Glauber dynamics of a soft Widom–Rowlinson mixture on the rectangular lattice

Every site of the rectangular lattice (each site has 2 horizontal bonds and 2 vertical bonds) has a particle A or B, or none (0). A configuration's weight has a factor 1/2 per horizontal bond that joins A to B, 0 per vertical bond that joins A to B and 1/3 per particle. At rate 1 each site is redrawn given the rest. Bound the generator's least nonzero decay rate Δ, for all large periodic systems whose sides are multiples of 6 cells.

All bounds and ranges are rounded outwards (lower limits down, upper ones up). The percentage width comes from the printed bounds.

Dobrushin's bound. A one-site difference between two coupled copies heals at rate 1. It spreads to a neighbour no faster than its influence, the total variation by which it changes that neighbour's law. So Δ ≥ 1 − Σ influence. Throughout, outside neighbours are treated as independent, even if shared or adjacent, which only adds cases. A site's law, as one neighbour (the partner) changes, with one row for each value of its odds, up to symmetry:
other neighbours | odds A:0:B without the partner | odds if the partner is A, 0, B | influence
horizontal bond:
horizontal A, vertical AB | 0:1:0 | 0:1:0, 0:1:0, 0:1:0 | 0
horizontal 0, vertical 00 | 1:3:1 | 2:6:1, 1:3:1, 1:6:2 | 1/9
horizontal A, vertical AA | 1:3:0 | 1:3:0, 1:3:0, 1:6:0 | 3/28
horizontal A, vertical 0B | 0:6:1 | 0:12:1, 0:6:1, 0:6:1 | 6/91
horizontal A, vertical 00 | 2:6:1 | 4:12:1, 2:6:1, 1:6:1 | 15/136
vertical bond:
horizontal A0, vertical B | 0:6:1 | 0:1:0, 0:6:1, 0:6:1 | 1/7
horizontal AB, vertical 0 | 1:6:1 | 1:6:0, 1:6:1, 0:6:1 | 1/7
horizontal 00, vertical 0 | 1:3:1 | 1:3:0, 1:3:1, 0:3:1 | 1/4
horizontal AA, vertical A | 1:3:0 | 1:3:0, 1:3:0, 0:1:0 | 1/4
horizontal A0, vertical 0 | 2:6:1 | 1:3:0, 2:6:1, 0:6:1 | 1/4
horizontal AA, vertical B | 0:12:1 | 0:1:0, 0:12:1, 0:12:1 | 1/13
horizontal AA, vertical 0 | 4:12:1 | 1:3:0, 4:12:1, 0:12:1 | 1/4
Here 1 − (2·1/9 + 2·1/4) gives Δ ≥ 5/18.

Pairs. Minus the generator is a sum H of projectors hₓ = 1 − (conditional average over site x), which commute unless adjacent, so H² ≥ H + Σ{h,h′} over bonds. Also {h,h′} ≥ −c(h + h′), with c the two sites' maximal correlation given the rest. The largest distinct values:
bond | their odds without each other | joint weights | c²
horizontal | 1:3:1, 1:3:1 | [[2,6,1], [6,18,6], [1,6,2]] | 1/81
vertical | 1:3:0, 0:3:1 | [[0,1,0], [0,3,1], [0,0,0]] | 1²/(1·4·4·1) = 1/16
So the largest c on each bond equals the largest influence, and this gains nothing on Dobrushin.

The coefficient of h may depend on the other sites, which h leaves alone. An exact check shows {h,h′} + ah + a′h′ ≥ 0 with these a, listed by the site's odds without its partner, for partner A, 0, B (a dash where h vanishes):
vertical bond: 1:3:0 → 0.27, 0.26, –; 4:12:1 → 0.33, 0.24, −0.33; 2:6:1 → 0.33, 0.23, −0.02; 1:6:0 → 0.07, 0.16, –; 1:6:1 → 0.19, 0.14, 0.19; 1:3:1 → 0.33, 0.24, 0.33; 1:6:2 → −0.02, 0.23, 0.33; 1:12:0 → −0.1, 0.13, –; 1:12:4 → −0.33, 0.24, 0.33; 0:12:1 → –, 0.13, −0.1; 0:6:1 → –, 0.16, 0.07; 0:3:1 → –, 0.26, 0.27
horizontal bond: 1:3:0 → 0.05, 0.05, 0.47; 2:6:1 → 0.1, 0.09, 0.2; 1:3:1 → 0.14, 0.11, 0.14; 1:6:0 → −0.13, 0.08, 0.44; 1:6:2 → 0.2, 0.09, 0.1; 0:6:1 → 0.44, 0.08, −0.13; 0:3:1 → 0.47, 0.05, 0.05
Over its bonds, a site's a add up, in some of the tightest cases, to 0.26 + 0.33 + 0.05 + 0.05 = 0.69 amid horizontal A0, vertical A0; 2·0.23 + 0.09 + 0.14 = 0.69 amid horizontal A0, vertical 00; 2·0.14 + 0.2 + 0.2 = 0.68 amid horizontal AB, vertical 00; 0.26 + 0.33 + 2·0.05 = 0.69 amid horizontal 00, vertical A0; 2·0.24 + 2·0.11 = 0.7 amid horizontal 00, vertical 00; 0.33 + 0.26 + 2·0.05 = 0.69 amid horizontal 00, vertical 0B; 2·0.23 + 0.09 + 0.14 = 0.69 amid horizontal 0B, vertical 00. The largest possible sum is 0.7, so Δ ≥ 0.3.

Clusters. A semidefinite program shares the products in H² among the bonds and the connected sets of k sites, so that each set's Σb{h,h′} + Σah is ≥ 0 for every boundary. Then Δ ≥ 1 − Σa, summed over the sets that contain a site.
k | shapes | boundary cases | Δ ≥ (each a constant) | Δ ≥ (each a depends on the neighbours) | unknowns in the latter | seconds
2 | 2 | 113 | 0.277 | 0.333 | 51 | 0.1
3 | 3 | 1396 | 0.348 | 0.400 | 259 | 5
Without the positive products of non-neighbours, k = 3 gives 0.353.

Upper bound. Δ ≤ ⟨H²⟩/⟨H⟩ for any test function. Take Σεₓuₓ, with u = 1, 0, −1 on A, 0, B and ε of one sign. With dₓ = hₓuₓ, the ratio is 1 + 2Σ_bonds Re(ε*ε′)⟨dd′⟩/Σ_sites |ε|²⟨d²⟩. Each average lies between its extremes over all boundary conditions of a surrounding patch:
patch | ⟨d²⟩ | ⟨dd′⟩ horizontal | ⟨dd′⟩ vertical | Δ ≤
8 sites (0.05 s) | 0.233 to 0.322 | −0.0327 to −0.0158 | −0.07 to −0.041 | 0.648
10 sites (0.07 s) | 0.235 to 0.299 | −0.0292 to −0.0161 | −0.0623 to −0.0416 | 0.615
12 sites (0.3 s) | 0.236 to 0.281 | −0.0265 to −0.0163 | −0.0559 to −0.0422 | 0.584
Per cell, the last is 1 + (−2·0.0163 − 2·0.0422)/(0.281). So 0.400 ≤ Δ ≤ 0.584, a width of 32% of the upper bound.